E⊗e Jahn–Teller model with split frequencies: lowest level of a sector

A doublet (σz = ±1, σ₊ = σ₋† = |↑⟩⟨↓|) couples to the two circular components a and b of an untruncated vibration. In units of a's quantum,
H = a†a + 1.5b†b + 0.8(aσ₊ + a†σ₋) + 0.8(b†σ₊ + bσ₋).
Enclose the lowest energy E among the states that H connects to |0,0,↓⟩ (no quanta in a, none in b).

Bounds are rounded outwards (lower ones down, upper ones up). Gaps, misses and percentage errors come from the printed numbers.

aσ₊ annihilates |0,0,↓⟩, and b†σ₊ and a†σ₋ alternately generate |0,0,↓⟩, |0,1,↑⟩, |1,1,↓⟩, |1,2,↑⟩, |2,2,↓⟩, …. In this chain d(n) = ⟨n|H|n⟩ and β(n) = ⟨n−1|H|n⟩², counting sites from 0.
|j,j,↓⟩: d(2j) = j + 1.5j = 2.5j, β(2j) = 0.64j.
|j,j+1,↑⟩: d(2j+1) = j + 1.5(j+1) = 2.5j + 1.5, β(2j+1) = 0.64(j+1).
Thus d = 0, 1.5, 2.5, 4, 5, 6.5, 7.5, 9, … and β = 0, 0.64, 0.64, 1.28, 1.28, 1.92, 1.92, 2.56, ….

For any weight q > 0, a link can lower the energy by at most qψ(n)² + (β/q)ψ(n−1)², by a completed square. So H ≥ diag R, with R(n) = d(n) − q(n) − β(n+1)/q(n+1) and q(0) = 0. The weights q(2j) = 2.5j and q(2j+1) = 1.6(j+1) give
R(2j) = 2.5j − 2.5j − 0.4 = −0.4,
R(2j+1) = 2.5j + 1.5 − 1.6(j+1) − 0.256 = 0.9j − 0.356.
So R = −0.4, −0.356, −0.4, 0.544, −0.4, … and E ≥ R(0) = −0.4.

Now keep sites 0 to 4 exact. For the tail, q(2j) = 2j and q(2j+1) = 2(j+1) give
R(2j) = 2.5j − 2j − 0.32 = 0.5j − 0.32,
R(2j+1) = 2.5j + 1.5 − 2(j+1) − 0.32 = 0.5j − 0.82.
Beyond site 4, R(n) ≥ R(5) = 0.18 ≥ x = −0.391, so there the pivots of H − x, eliminated inwards by p(n) = d(n) − x − β(n+1)/p(n+1), are at least q(n). From q(5) = 6, rounding down:
p(4): 5.391 − 1.92/6 → 5.071
p(3): 4.391 − 1.28/5.071 → 4.138
p(2): 2.891 − 1.28/4.138 → 2.581
p(1): 1.891 − 0.64/2.581 → 1.643
p(0): 0.391 − 0.64/1.643 → 0.001
All are positive, so E ≥ −0.391. The state ψ = (20, −10, 3, −1) has Σψ² = 510 and Σdψ² = 150 + 22.5 + 4 = 176.5, and the links subtract 2(200√0.64 + 30√0.64 + 3√1.28) ≥ 374.78, so ⟨H⟩ ≤ (176.5 − 374.78)/510 ≤ −0.388.

The coupling lowers the level by S = d(0) − E ≈ 0.390. Each row is a separate certificate, whose pivots keep more digits than the worked ones.
last site kept | lower (pivots) | upper (chain cut there) | gap/S | time
1 | −0.405 | −0.346 | 0.15 | 3 ms
2 | −0.3901 | −0.3848 | 0.014 | 3 ms
3 | −0.38991 | −0.38949 | 0.0011 | 3 ms
4 | −0.389817 | −0.389796 | 5.4e-5 | 4 ms
5 | −0.38981492 | −0.38981401 | 2.3e-6 | 3 ms
6 | −0.389814717 | −0.389814686 | 7.9e-8 | 4 ms

The bound −0.4 misses by 2.6% of S, of which 93.8% is ⟨R⟩ − R(0) and 6.2% the dropped squares. Uncertified, ⟨a†a⟩ ≈ 0.0196, ⟨b†b⟩ ≈ 0.209 and ⟨σz⟩ ≈ −0.621.

Second-order perturbation theory about site 0 gives 0 − 0.64/1.5 ≈ −0.426667, which is too low by 9.4% of S. Fourth order adds (0.64/1.5²)(0.64/1.5 − 0.64/2.5) ≈ 0.048545, and the sum, −0.378122, is too high by 3.0% of S.

With the couplings scaled by λ, new round weights, and the miss and S taken from each row's upper bound:
λ | bound from the least R | E | its miss/S
0.25 | −0.03200 | [−0.02649, −0.02648] | 21%
0.5 | −0.1280 | [−0.1039, −0.1038] | 23%
1.5 | −0.9000 | [−0.8143, −0.8142] | 11%
2 | −1.524 | [−1.351, −1.350] | 13%
3 | −2.880 | [−2.736, −2.735] | 5.3%